The monomer–dimer gas on a three-dimensional net with coordination 6 and 7

The infinite net has sites A, B and C in each cell (r₁,r₂,r₃). The bonds are A–A(1,0,0), A–B, A–B(0,1,0), A–C, A–C(0,0,−1), B–B(1,0,0), B–C, B–C(0,−1,0), B–C(0,0,−1), C–C(1,0,0) and their translates, where a bare letter means cell 0. Dimers cover bonds, no two sharing a site, with activity z = 1. Bound the pressure p = lim (ln Z)/N per site.

Bounds are rounded outwards (lower ones down, upper ones up), and the gaps between them come from the printed numbers.

By Heilmann–Lieb the matching polynomial's roots are real, with squares x ≤ 4(7 − 1) = 24. So p is the mean of g(x) = ½ ln(1 + x), whose derivatives alternate in sign. By Godsil, ⟨xᵏ⟩ counts closed walks of length 2k on the tree of self-avoiding paths.

From A, the paths of 1, 2, … steps number 6, 34, 192, 1056, 5714, and the closed walks of 2, 4, … steps 6, 6² + 2×5 + 4×6 = 70, 6³ + 2×6×34 + 2×5² + 4×6² + 192 = 1010, then 16206 and 277042.
From B or C, the paths of 1, 2, … steps number 7, 40, 220, 1194, 6449, and the closed walks of 2, 4, … steps 7, 7² + 2×5 + 5×6 = 89, 7³ + 2×7×40 + 2×5² + 5×6² + 220 = 1353, then 22465 and 393279.
With three rings of 3 bonds per cell, the mean first departs from that on the tree of all non-reversing paths at k = 3: 3734/3 − 6×3/3 = 3716/3.

For k = 0, 1, …, the moments mₖ = ⟨xᵏ⟩ begin 1, 20/3, 248/3, 3716/3, 61136/3, 1063600/3, 19204100/3, 356051296/3. The means of (24 − x)xᵏ begin 52/3, 232/3, 2236/3, 28048/3, 403664/3, 6322300/3.

A Gauss, Radau or Lobatto rule replaces the spectrum by a few weighted nodes with the same moments up to order K, fixing none, one or both ends of x's range as nodes. The others are the roots of a polynomial that is orthogonal under the weight which vanishes at those ends. The rule integrates a Hermite interpolant of g, whose remainder has one sign, so rules with a node at 0 give lower bounds and the others upper bounds.
K = 1: Lobatto gives (13/18) g(0) + (5/18) g(24), so p ≥ 0.447.
   Gauss gives g(20/3), so p ≤ 1.019.
K = 2: Radau gives (43/93) g(0) + (50/93) g(62/5), so p ≥ 0.697.
   Radau gives (338/381) g(58/13) + (43/381) g(24) ≈ 0.753 + 0.182, so p ≤ 0.935.
K = 3: Lobatto gives 0.3879 g(0) + 0.55868 g(559/58) + (89/1666) g(24) ≈ 0 + 0.660 + 0.086, so p ≥ 0.746.
   Gauss, from the roots of 86x² − 1547x + 3204, gives 0.6762 g(2.388) + 0.3238 g(15.60) ≈ 0.413 + 0.455, so p ≤ 0.868.
K = 4: Radau, from the roots of 267x² − 6274x + 28189, gives 0.2992 g(0) + 0.4879 g(6.051) + 0.2129 g(17.45) ≈ 0 + 0.476 + 0.310, so p ≥ 0.786.
   Radau, from the roots of 1301x² − 19578x + 31405, gives 0.6009 g(1.826) + 0.3720 g(13.22) + 0.02713 g(24) ≈ 0.312 + 0.494 + 0.044, so p ≤ 0.850.
K = 5: Lobatto, from the roots of 18843x² − 386684x + 1448780, gives 0.2661 g(0) + 0.4592 g(4.932) + 0.26044 g(15.589) + 0.01424 g(24) ≈ 0 + 0.4088 + 0.3658 + 0.0229, so p ≥ 0.797.
   Gauss, from the roots of 75909x³ − 2199568x² + 15494668x − 15492780, gives 0.49137 g(1.1939) + 0.35934 g(9.1993) + 0.1493 g(18.58) ≈ 0.1930 + 0.4173 + 0.2220, so p ≤ 0.833.

Gaps are relative to the last row's midpoint, p ≈ 0.817, and K = 9 is skipped.
K | p ≥ | p ≤ | gap/p
6 | 0.807 | 0.828 | 2.6%
7 | 0.810 | 0.823 | 1.6%
8 | 0.8138 | 0.8205 | 0.82%
10 | 0.8158 | 0.8182 | 0.29%
These rules and 10 exact moments took 2 s. The Mayer series begins 10/3 − 62/3 + 1858/9 − 7642/3 ≈ −2358, with growing terms. At K = 8, knowing only x ≤ 48 gives p ≤ 0.8214, and having no ceiling p ≤ 0.8221, which multiply the gap by 1.1 and 1.2.

The covered share of the sites is ρ = ⟨zx/(1 + zx)⟩. Its derivatives in x alternate too, and the rules without the top node are Padé approximants. These are the first few.
ρ ≤ 20z/(3 + 20z) ≤ 0.8696
ρ ≥ 100z/(15 + 186z) ≥ 0.4975
ρ ≤ (1720z + 9612z²)/(258 + 4641z + 9612z²) ≤ 0.7810
ρ ≥ (5340z + 59264z²)/(801 + 18822z + 84567z²) ≥ 0.6200
ρ ≤ (1518180z + 25165928z² + 46478340z³)/(227727 + 6598704z + 46484004z² + 46478340z³) ≤ 0.7332
K = 10 gives 0.687 ≤ ρ ≤ 0.699. The Bethe approximation, which ignores rings, gives p ≈ 0.8180, and that is not excluded by the bounds.